An octomino in the magnetic field B = 2.5

· · ■ ■
■ ■ ■ ·
■ ■ ■ ·

These unit squares have the origin at the picture's lower left corner. Bound the lowest eigenvalue λ₁ of the continuum (−i∇ − A)², with curl A = B and hard walls.

Bounds, including that on |A|, are rounded outwards (lower ones down, upper ones up). Percentages come from the printed bounds.

The flux is 2.5×8/2π = 3.18 quanta. Take A = B(0.1x − 0.6y + 0.6, 0.4x − 0.1y − 0.7).

hull corner | A/B | squared
(0, 0) | (0.6, −0.7) | 0.85
(3, 0) | (0.9, 0.5) | 1.06
(4, 2) | (−0.2, 0.7) | 0.53
(4, 3) | (−0.8, 0.6) | 1
(2, 3) | (−1, −0.2) | 1.04
(0, 2) | (−0.6, −0.9) | 1.17

So |A| ≤ 1.09B, and by the triangle inequality no √λₙ moves faster than 1.09 per unit of B. If the bound so carried for level n exceeds Ritz value n − 1, Lehmann–Goerisch restores tight lower bounds below n. Each step thus spends at least one level. At B = 0, where Lehmann–Goerisch starts the chain from Liu's bound on a higher level, 3.4776 ≤ λ₁ ≤ 3.4778. Each row carries one bound to the next field, checks it against the Ritz value below it, and encloses λ₁ there.

at the old B | new B | carried bound | Ritz | λ₁
λ₂₂ ≥ 45.62 | 0.12 | (√45.62 − 0.1308)² ≥ 43.87 | λ₂₁ ≤ 42.43 | 3.478 to 3.480
λ₂₀ ≥ 41.47 | 0.14 | (√41.47 − 0.0218)² ≥ 41.18 | λ₁₉ ≤ 40.35 | 3.479 to 3.480
λ₁₉ ≥ 39.97 | 0.16 | (√39.97 − 0.0218)² ≥ 39.69 | λ₁₈ ≤ 39.26 | 3.479 to 3.481
λ₁₈ ≥ 38.47 | 0.22 | (√38.47 − 0.0654)² ≥ 37.66 | λ₁₇ ≤ 36.70 | 3.482 to 3.483
λ₁₇ ≥ 36.41 | 0.36 | (√36.41 − 0.1526)² ≥ 34.59 | λ₁₆ ≤ 34.05 | 3.489 to 3.490
λ₁₆ ≥ 33.76 | 0.52 | (√33.76 − 0.1744)² ≥ 31.76 | λ₁₅ ≤ 31.35 | 3.502 to 3.503
λ₁₅ ≥ 31.04 | 0.54 | (√31.04 − 0.0218)² ≥ 30.79 | λ₁₄ ≤ 30.16 | 3.504 to 3.505
λ₁₄ ≥ 29.96 | 0.56 | (√29.96 − 0.0218)² ≥ 29.72 | λ₁₃ ≤ 29.35 | 3.506 to 3.507
λ₁₃ ≥ 29.11 | 0.78 | (√29.11 − 0.2398)² ≥ 26.57 | λ₁₂ ≤ 26.25 | 3.532 to 3.533
λ₁₂ ≥ 26.05 | 0.84 | (√26.05 − 0.0654)² ≥ 25.38 | λ₁₁ ≤ 25.04 | 3.541 to 3.542
λ₁₁ ≥ 24.91 | 1 | (√24.91 − 0.1744)² ≥ 23.19 | λ₁₀ ≤ 22.83 | 3.567 to 3.569
λ₁₀ ≥ 22.71 | 1.12 | (√22.71 − 0.1308)² ≥ 21.48 | λ₉ ≤ 21.21 | 3.590 to 3.591
λ₉ ≥ 21.16 | 1.42 | (√21.16 − 0.327)² ≥ 18.25 | λ₈ ≤ 18.15 | 3.658 to 3.660
λ₈ ≥ 18.08 | 1.56 | (√18.08 − 0.1526)² ≥ 16.80 | λ₇ ≤ 16.68 | 3.696 to 3.697
λ₇ ≥ 16.61 | 1.74 | (√16.61 − 0.1962)² ≥ 15.04 | λ₆ ≤ 14.84 | 3.748 to 3.749
λ₆ ≥ 14.80 | 2.06 | (√14.80 − 0.3488)² ≥ 12.23 | λ₅ ≤ 12.15 | 3.855 to 3.857
λ₅ ≥ 12.08 | 2.18 | (√12.08 − 0.1308)² ≥ 11.18 | λ₄ ≤ 11.06 | 3.900 to 3.901
λ₄ ≥ 11.01 | 2.4 | (√11.01 − 0.2398)² ≥ 9.476 | λ₃ ≤ 9.248 | 3.987 to 3.989
λ₃ ≥ 9.192 | 2.5 | (√9.192 − 0.109)² ≥ 8.542 | λ₂ ≤ 6.357 | 4.03031 to 4.03051

After 19 steps with 946 quintic functions (6.4 s), 4.03031 ≤ λ₁ ≤ 4.03051, a width of 0.036% of the magnetic shift, which is about 4.03051 − 3.4776 = 0.55291. Also 6.355 ≤ λ₂ ≤ 6.357. The Landau bound λ₁ ≥ B reaches 62% of λ₁, and the diamagnetic bound, which is the field-free 3.4776, reaches 86%. Uncertified, the field-free state has the position covariance C ≈ [0.307, 0.018; 0.018, 0.143], so its shift B² det C/tr C ≈ 0.605 in the best linear gauge is 1.09 times the true one.